Quantum Max Cut on a graph with 6 vertices and 6 edges

On 6 qubits, hᵢⱼ = (1 − SWAPᵢⱼ)/2 projects on a singlet. Bound the top eigenvalue λ of Σ hᵢⱼ over the 6 edges 1–2, 2–3, 2–4, 2–5, 2–6, 5–6.

Bounds are rounded outwards (lower ones down, upper ones up). Percentages come from the printed bounds, and the share of λ that the matching achieves is rounded down.

Any state's score bounds λ from below. A maximum cut, {1,3,4,5,6} | {2}, misses 5–6, and scores 5/2 as a product state. Singlets on the matching 1–2, 5–6 leave 1/4 on the other edges, and score 2 + 4/4 = 3.

From above, a star of d edges has Σh ≤ (d+1)/2, so the positive parts of 2⟨h⟩ − 1 form a fractional matching. Its dual, yᵢ + yⱼ ≥ 1 with y = 1 on {2,5} (0 elsewhere), gives λ ≤ (6 + 2)/2 = 4.

Squares of Hermitian operators are nonnegative, and expand by h² = h and {hᵢⱼ, hᵢₖ} = (hᵢⱼ + hᵢₖ − hⱼₖ)/2.
  (2 − (h₁₂ + h₂₃ + h₂₄))² = 4 − 2(h₁₂ + h₂₃ + h₂₄) − 0.5(h₁₃ + h₁₄ + h₃₄), weight 3
  (3 − 2(h₂₅ + h₂₆ + h₅₆))² = 9 − 6(h₂₅ + h₂₆ + h₅₆), weight 1
The weighted sum is ≥ 0, with constant 3×4 + 9 = 21. Dropping non-edges, each coefficient of −h should reach 6:
  1–2, 2–3, 2–4: 3×2 = 6
  2–5, 2–6: 6
  5–6: 6
So λ ≤ 21/6 = 3.5.

An eigenstate of total spin 1 attains this, so λ = 3.5 exactly, and the stars are 14% off. At level k of a hierarchy, a semidefinite program finds the best sum of squares of degree-k polynomials in Paulis or swaps:
  Pauli level 1 (5 moments): λ ≤ 4.8751, 39% off
  swap level 1 (13 moments): λ ≤ 3.50001, <0.001% off

Total spin 3 scores 0. For each lower total spin S, the top eigenvalue, and its bound from swap level 1 with ⟨hS²⟩ = S(S+1)⟨h⟩ imposed:
  S = 2, irrep [5,1], dimension 6 − 1 = 5: 3; bound 3.001
  S = 1, irrep [4,2], dimension 15 − 6 = 9: 3.5; bound 3.501
  S = 0, irrep [3,3], dimension 20 − 15 = 5: 3; bound 3.001
Only S = 1 has a bound reaching λ.

By the printed squares alone, the matching achieves 3/3.5 ≥ 85.7% of λ.